Which solvable potential comes closest to a Cornell potential with a softened coupling for bottom–charm mesons?

In the continuum in three dimensions, H = −0.4∇² + V(r), in GeV and GeV⁻¹, for a reduced mass of 1.25, with V(r) = −0.6(1 − e^(−4r))/r + 0.16r. With n radial nodes, bound the levels (n = 0, ℓ = 3), (n = 1, ℓ = 2), (n = 0, ℓ = 4) and (n = 3, ℓ = 0) by pointwise comparison with solvable potentials. Errors, in brackets, are relative to the kinetic energy.

Bounds are rounded outwards (lower ones down, upper ones up). Errors and the gap come from the printed numbers.

Let U be V plus the centrifugal term. If U − W ≥ c everywhere, min–max puts each level above c plus W's level, and U − W ≤ c puts it below. Each c is proved in interval arithmetic, for rounded parameters. Only some of the forms tried are listed. On each side the last is the best, leaving aside any that barely improves on a simpler one. Errors are measured from the middle of the node count's interval.

For n = 0, ℓ = 3, U = −0.6(1 − e^(−4r))/r + 0.16r + 4.8/r², and a validated node count gives 0.95089 < E < 0.95090, with a kinetic energy near 0.418.
- The Coulomb form, W = 0.4[s(s − 1)/r² − b/r], has the level 0.4[−b²/(2n + 2s)²]. With s = 4 and b = 8.02: W = 4.8/r² − 3.208/r and U − W ≥ 1.2919, tightest at r ≈ 4.0. Adding 0.4[−(8.02/8)²] ≈ −0.4020 gives E ≥ 0.889 (15%).
- The Pöschl–Teller form, W = 0.4[α²s(s − 1)/sinh²(αr) − α²b(b + 1) sech²(αr)], has the level 0.4[−α²(b − s − 2n)²] if b > s + 2n. With α = 0.13, s = 3.55 and b = 15.2: W = 0.0611949/sinh²(0.13r) − 1.6645824 sech²(0.13r) and U − W ≥ 1.86577, tightest at r ≈ 3.0 and 5.6. Adding 0.4[−(0.13·11.65)²] ≈ −0.91748 gives E ≥ 0.9482 (0.64%).
- From below, the search found no gain from moving s away from 4 in the Coulomb form.
- The oscillator form, W = 0.4[s(s − 1)/r² + b²r²], has the level 0.4[b(4n + 2s + 1)]. With s = 4 and b = 0.233: W = 4.8/r² + 0.0217156r² and U − W ≤ 0.1473, tightest at r ≈ 4.4. Adding 0.4[0.233·9] ≈ 0.8388 gives E ≤ 0.987 (8.6%).
- The trigonometric Rosen–Morse form, W = 0.4[s(s − 1)α²/sin²(αr) − bα cot(αr)], has the level 0.4[−b²/(2n + 2s)² + α²(n + s)²] inside a wall at π/α. With α = 0.23, s = 4.87 and b = 8.03: W = 0.398800404/sin²(0.23r) − 0.73876 cot(0.23r) and U − W ≤ 0.72433, tightest at r ≈ 3.0 and 5.4. Adding 0.4[1.1201² − (8.03/9.74)²] ≈ 0.229972 gives E ≤ 0.9544 (0.84%).
- From above, the search found no gain from moving s away from 4 in the oscillator form.
The gap is 1.5%. This is how far the two best curves lie from U:
r | 2.2 | 3.1 | 4.2 | 5.4 | 6.8
probability inside r | 2% | 15% | 50% | 84% | 98%
Pöschl–Teller, below | 0.01273 | 0.00015 | 0.00201 | 0.00011 | 0.00626
trigonometric Rosen–Morse, above | 0.01769 | 0.00019 | 0.00178 | 4×10⁻⁶ | 0.01456

For n = 1, ℓ = 2, U = −0.6(1 − e^(−4r))/r + 0.16r + 2.4/r², and a validated node count gives 1.07092 < E < 1.07093, with a kinetic energy near 0.462.
- Coulomb, with s = 3 and b = 8.02: W = 2.4/r² − 3.208/r and U − W ≥ 1.2919, tightest at r ≈ 4.0. Adding 0.4[−(8.02/8)²] ≈ −0.4020 gives E ≥ 0.889 (39%).
- Pöschl–Teller, with α = 0.14, s = 2.58 and b = 14.2: W = 0.031958976/sinh²(0.14r) − 1.6921856 sech²(0.14r) and U − W ≥ 1.78662, tightest at r ≈ 6.2. Adding 0.4[−(0.14·9.62)²] ≈ −0.72555 gives E ≥ 1.0610 (2.1%).
- Oscillator, with s = 3 and b = 0.213: W = 2.4/r² + 0.0181476r² and U − W ≤ 0.2264, tightest at r ≈ 5.1. Adding 0.4[0.213·11] ≈ 0.9372 gives E ≤ 1.164 (20%).
- Trigonometric Rosen–Morse, with α = 0.25, s = 3.7 and b = 6.49: W = 0.24975/sin²(0.25r) − 0.649 cot(0.25r) and U − W ≤ 0.7217, tightest at r ≈ 2.0 and 6.0. Adding 0.4[1.175² − (6.49/9.4)²] ≈ 0.3616 gives E ≤ 1.084 (2.8%).

For n = 0, ℓ = 4, U = −0.6(1 − e^(−4r))/r + 0.16r + 8/r², and a validated node count gives 1.13398 < E < 1.13399, with a kinetic energy near 0.463.
- Coulomb, with s = 5 and b = 10.5: W = 8/r² − 4.2/r and U − W ≥ 1.5178, tightest at r ≈ 4.7. Adding 0.4[−(10.5/10)²] ≈ −0.4410 gives E ≥ 1.076 (13%).
- Pöschl–Teller, with α = 0.11, s = 4.5 and b = 19.3: W = 0.07623/sinh²(0.11r) − 1.8962636 sech²(0.11r) and U − W ≥ 2.19241, tightest at r ≈ 3.8 and 6.1. Adding 0.4[−(0.11·14.8)²] ≈ −1.06015 gives E ≥ 1.1322 (0.39%).
- Oscillator, with s = 5 and b = 0.211: W = 8/r² + 0.0178084r² and U − W ≤ 0.2352, tightest at r ≈ 5.1. Adding 0.4[0.211·11] ≈ 0.9284 gives E ≤ 1.164 (6.5%).
- Trigonometric Rosen–Morse, with α = 0.2, s = 6.09 and b = 10.4: W = 0.4959696/sin²(0.2r) − 0.832 cot(0.2r) and U − W ≤ 0.83476, tightest at r ≈ 3.7 and 6.0. Adding 0.4[1.218² − (10.4/12.18)²] ≈ 0.30178 gives E ≤ 1.1366 (0.56%).

For n = 3, ℓ = 0, U = −0.6(1 − e^(−4r))/r + 0.16r, and a validated node count gives 1.3024 < E < 1.3025, with a kinetic energy near 0.543.
- Pöschl–Teller, with α = 0.2, s = 0.7 and b = 11.1: W = −0.00336/sinh²(0.2r) − 2.14896 sech²(0.2r) and U − W ≥ 1.4991, tightest at r ≈ 0.47 and 6.8. Adding 0.4[−(0.2·4.4)²] ≈ −0.3098 gives E ≥ 1.189 (21%).
- Oscillator, with s = 1 and b = 0.186: W = 0.0138384r² and U − W ≤ 0.3636, tightest at r ≈ 6.3. Adding 0.4[0.186·15] ≈ 1.1160 gives E ≤ 1.480 (33%).
- Trigonometric Rosen–Morse, with α = 0.27, s = 1.77 and b = 4.63: W = 0.039742164/sin²(0.27r) − 0.50004 cot(0.27r) and U − W ≤ 0.8275, tightest at r ≈ 0.87 and 7.3. Adding 0.4[1.2879² − (4.63/9.54)²] ≈ 0.5693 gives E ≤ 1.397 (17%).

By these comparisons, the step from (n = 0, ℓ = 3) up to (n = 1, ℓ = 2) is between 0.106 and 0.136, which proves their order.